4 to 39 fermions held together by a Yukawa potential

N identical fermions move in the three-dimensional continuum at zero total momentum, with H = Σpᵢ²/2m + Σv(rᵢⱼ) over all pairs and v(r) = −exp(−0.2r)/r. Units are ħ = m = 1. They have two spin states. Bound the bottom E of the spectrum when these hold 2 + 2, 7 + 5 or 35 + 4 particles.

Bounds are rounded outwards (lower ones down, upper ones up), with each boson energy in the summary rounded up. Gaps come from the printed numbers.

Pairs. At zero total momentum H is the sum over pairs of ap² + v with a = 2/N (Hall–Post), so an even pair is above that operator's lowest even level, and an odd pair above its lowest odd one (0 if there is none). Even pairs outnumber odd ones by at most Σ(column − row) over the Young diagram whose columns are the spin populations.
Stars. H is also half the sum, over each choice of a central particle, of the others moving independently around it in ap² + v with a = 1/(N − 1) (Lévy-Leblond). They must fill its levels by Pauli's rule. Let Fₙ be the sum of the lowest n states; labels such as 1p count the levels within a partial wave. A spin state with n particles then contributes [(N − n)Fₙ + nFₙ₋₁]/2.
Upper bounds come from determinants of oscillator orbitals, the lowest being exp(−r²/2s), filled in the order x, y, z, xx, xy, xz, yy, …. With Q quanta, their internal kinetic energy is (Q + (3/2)(N − 1))/2s, and their potential energy is a sum of Talmi integrals Iₖ, the means of v in the densities r²ᵏ exp(−r²/2s). As v is concave in r², any tangent α + λr² lies above it, and that solvable problem bounds E from the same side (envelope theory).

N = 2 + 2. At a = 1/2 the even and odd levels are at least −0.3269 and −0.0042. The diagram gives 0, so at least 3 of the 6 pairs are odd, and E ≥ 3 × (−0.3269) + 3 × (−0.0042) ≥ −0.994. At a = 1/3 the lowest states are at or above −0.5685 (1s) and −0.0509 (2s), so E ≥ 2 F₂ + 2 F₁ = 2 × (−0.6194) + 2 × (−0.5685) ≥ −2.376. The determinant has Q = 2 and ⟨H⟩ = 3.25/s + (11/4)I₀ + (5/2)I₁ + (3/4)I₂. At s = 3.82, I₀, I₁, … ≈ −0.25801, −0.13507, −0.090026, so ⟨H⟩ ≈ 0.8508 − 1.1147 and E ≤ −0.263.

N = 7 + 5. At a = 1/6 the even and odd levels are at least −1.310 and −0.205. The diagram gives −26, so at least 46 of the 66 pairs are odd, and E ≥ 20 × (−1.310) + 46 × (−0.205) ≥ −35.63. At a = 1/11 the lowest states are at or above −2.556 (1s), −0.508 (2s), −0.505 (1p ×3), −0.148 (3s) and −0.145 (2p ×3), so E ≥ 2.5 F₇ + 3.5 F₆ + 3.5 F₅ + 2.5 F₄ = 2.5 × (−4.872) + 3.5 × (−4.727) + 3.5 × (−4.579) + 2.5 × (−4.074) ≥ −54.94. The determinant has Q = 14 and ⟨H⟩ = 15.25/s + (861/64)I₀ + (633/16)I₁ − (93/32)I₂ + (213/16)I₃ + (165/64)I₄. At s = 0.78, I₀, I₁, … ≈ −0.72876, −0.43520, −0.32049, −0.25637, −0.21451, so ⟨H⟩ ≈ 19.551 − 30.056 and E ≤ −10.50. The tangent at r = 2.89 has α ≈ −0.3473 and λ ≈ 0.01834, so E ≤ 66α + 30.5√(24λ) ≤ −2.68.

N = 35 + 4. At a = 2/39 the even and odd levels are at least −4.679 and −1.029. The diagram gives −597, so at least 669 of the 741 pairs are odd, and E ≥ 72 × (−4.679) + 669 × (−1.029) ≥ −1026. At a = 1/38 the lowest states are at or above −9.302 (1s), −2.182 (2s), −2.181 (1p ×3), −0.870 (3s), −0.869 (2p ×3), −0.867 (1d ×5), −0.417 (4s, 3p ×3), −0.415 (2d ×5), −0.412 (1f ×7), −0.215 (5s), −0.214 (4p ×3) and −0.213 (3d ×5), so E ≥ 2 F₃₅ + 17.5 F₃₄ + 17.5 F₄ + 2 F₃ = 2 × (−33.536) + 17.5 × (−33.323) + 17.5 × (−15.846) + 2 × (−13.665) ≥ −955. The determinant has Q = 108 and ⟨H⟩ = 82.5/s + ⟨V⟩. At s = 0.275, ⟨H⟩ ≈ 300 − 488 and E ≤ −188. The tangent at r = 2.07 has α ≈ −0.5451 and λ ≈ 0.05269, so E ≤ 741α + 165√(78λ) ≤ −69.

Summary. The first bound puts every pair in the even level. The gap is between the best lower bound and the upper one, relative to the size of the lower bound.
N | no Pauli rule | parity | stars | upper bound | gap
2 + 2 | −1.962 | −0.994 | −2.376 | −0.263 | 74% (parity)
7 + 5 | −86.46 | −35.63 | −54.94 | −10.50 | 71% (parity)
35 + 4 | −3468 | −1026 | −955 | −188 | 80% (stars)
Subtracting the energy of a Gaussian state of as many bosons proves that antisymmetry costs at least −0.994 + 1.509 = 0.515 for N = 4, −35.63 + 71.46 = 35.83 for N = 12 and −955 + 2920 = 1965 for N = 39.